Replacing the long-range repulsion in a 12-dot piece of the triangular lattice by a short-range lower bound

The dots, with one orbital each, lie on a triangular grid:

     1       2
   3   4   5   6
 7   8       9  10
      11  12

The 18 nearest-neighbour bonds are 3–4–5–6, 7–8, 9–10, 11–12, 1–3, 1–4, 2–5, 2–6, 3–7, 3–8, 4–8, 5–9, 6–9, 6–10, 8–11 and 9–12. The Hamiltonian is H = −t Σ hᵢⱼ + U Σ nᵢ↑nᵢ↓ + Σ Vᵢⱼnᵢnⱼ, where hᵢⱼ = Σσ (c†ᵢσ cⱼσ + h.c.) hops along a bond. Here t = 1 and U = 12, so energies are in units of t. The last sum has each pair of dots once. At r spacings apart, Vᵢⱼ is 3/r rounded to 0.01.

E₀ is the lowest energy of this finite extended Hubbard model with three electrons. How much of the repulsion can a short-range model keep, while staying below it as an operator?

Bounds are rounded outwards (lower ones down, upper ones up), and the uniform repulsion W is rounded down. Errors come from the printed numbers.

Up to one-body terms the repulsion is ½Σᵢⱼ Vᵢⱼnᵢnⱼ, with Vᵢᵢ = U. Its rows for inequivalent dots are:
dot 1: 12.00, 1.50, 3.00, 3.00, 1.73, 1.13, 1.50, 1.73, 1.13, 0.87, 1.13, 1.00
dot 3: 3.00, 1.13, 12.00, 3.00, 1.50, 1.00, 3.00, 3.00, 1.13, 0.83, 1.50, 1.13
dot 4: 3.00, 1.73, 3.00, 12.00, 3.00, 1.50, 1.73, 3.00, 1.73, 1.13, 1.73, 1.50
dot 7: 1.50, 0.87, 3.00, 1.73, 1.13, 0.83, 12.00, 3.00, 1.00, 0.75, 1.73, 1.13
dot 8: 1.73, 1.13, 3.00, 3.00, 1.73, 1.13, 3.00, 12.00, 1.50, 1.00, 3.00, 1.73
dot 11: 1.13, 1.00, 1.50, 1.73, 1.50, 1.13, 1.73, 3.00, 1.73, 1.13, 12.00, 3.00

Put xᵢ = nᵢ − ρᵢ, with ρ = (0.19, 0.19, 0.37, 0.23, 0.23, 0.37, 0.25, 0.29, 0.29, 0.25, 0.17, 0.17) rounded from the symmetry-averaged density of H's numerical ground state, so that Σxᵢ = 0; all eigenvalues below are on such neutral vectors. If V − W is positive semidefinite on them, dropping ½x·(V − W)x can only lower the energy. This is Onsager's argument, and it leaves the repulsion W and a one-body potential. The simpler model's ground state, tried in the full H, also gives an upper bound. A uniform on-site W can be as large as V's least eigenvalue, 7.746, whose charge pattern is (0.16, −0.16, 0.03, −0.48, 0.48, −0.03, −0.14, 0.39, −0.39, 0.14, −0.27, 0.27). With W = 7.74, the dropped term's mean in H's numerical ground state is spread over V's eigenvectors as follows.

eigenvalue v | ⟨x²⟩ along it | ½(v − 7.74)⟨x²⟩
7.746 | 0.2345 | 0.001
8.155 | 0.2734 | 0.057
8.205 | 0.2637 | 0.061
8.498 | 0.2879 | 0.109
8.564 | 0.2207 | 0.091
9.474 | 0.2213 | 0.192
9.843 | 0.2003 | 0.211
10.785 | 0.1749 | 0.266
11.095 | 0.1785 | 0.299
13.410 | 0.1250 | 0.354
16.525 | 0.0730 | 0.321

A small semidefinite program then chooses, for each of three ranges, a W that is positive semidefinite on neutral vectors and makes that mean nearly least, and V − W ⪰ 0 is checked exactly after rounding. The table has one entry of each symmetry class where some W isn't 0.

dot or pair | V | W on-site | W up to one bond | W up to two bonds
1 | 12.00 | 8.59 | 10.07 | 10.38
3 | 12.00 | 8.00 | 10.30 | 10.96
4 | 12.00 | 7.43 | 9.54 | 10.39
7 | 12.00 | 8.87 | 9.91 | 11.24
8 | 12.00 | 7.56 | 9.61 | 10.48
11 | 12.00 | 7.98 | 9.80 | 10.27
1–3 | 3.00 | 0 | 1.38 | 1.82
1–4 | 3.00 | 0 | 0.98 | 1.58
3–4 | 3.00 | 0 | 1.13 | 1.70
3–7 | 3.00 | 0 | 1.27 | 2.17
3–8 | 3.00 | 0 | 1.13 | 1.86
4–5 | 3.00 | 0 | 0.86 | 1.40
4–8 | 3.00 | 0 | 0.87 | 1.51
7–8 | 3.00 | 0 | 1.06 | 2.00
8–11 | 3.00 | 0 | 1.01 | 1.48
11–12 | 3.00 | 0 | 1.31 | 1.44
1–5 | 1.73 | 0 | 0 | 0.32
1–7 | 1.50 | 0 | 0 | 0.63
1–8 | 1.73 | 0 | 0 | 0.57
3–5 | 1.50 | 0 | 0 | 0.21
3–11 | 1.50 | 0 | 0 | 0.31
4–7 | 1.73 | 0 | 0 | 0.60
4–9 | 1.73 | 0 | 0 | 0.24
4–11 | 1.73 | 0 | 0 | 0.22
7–11 | 1.73 | 0 | 0 | 0.60
8–12 | 1.73 | 0 | 0 | 0.25

Each interacting model's energy is certified by Cholesky factorization in every spin sector, in about 0.06 s. The best determinant found gives −3.024, which is 0.509 above the last row's upper bound. Errors are measured from that bound, as shares of this correlation energy.

W | largest eigenvalue of V − W | dropped term's mean in H's state | Σ⟨nᵢ↑nᵢ↓⟩ in the simpler model | E₀ ≥ | E₀ ≤ | lower bound's error
none (Hartree) | 16.53 | 10.682 | 0.16 | −14.955 | −1.865 | 2244%
uniform on-site | 8.79 | 1.962 | 0.04 | −5.608 | −3.401 | 408%
on-site | 8.42 | 1.614 | 0.04 | −5.250 | −3.410 | 337%
up to one bond | 3.55 | 0.417 | 0.03 | −3.965 | −3.518 | 85%
up to two bonds | 1.27 | 0.159 | 0.03 | −3.697 | −3.529 | 32%
all of V | 0.00 | 0.000 | 0.03 | −3.534 | −3.533 | –

Cutting V off in the fluctuations x, while keeping the one-body potential, isn't safe. Taking U alone or U and the bonds' Vᵢⱼ as W leaves least eigenvalues of −4.25 and −4.44 in V − W, and gives energies of about −0.794 and −3.098, both above E₀.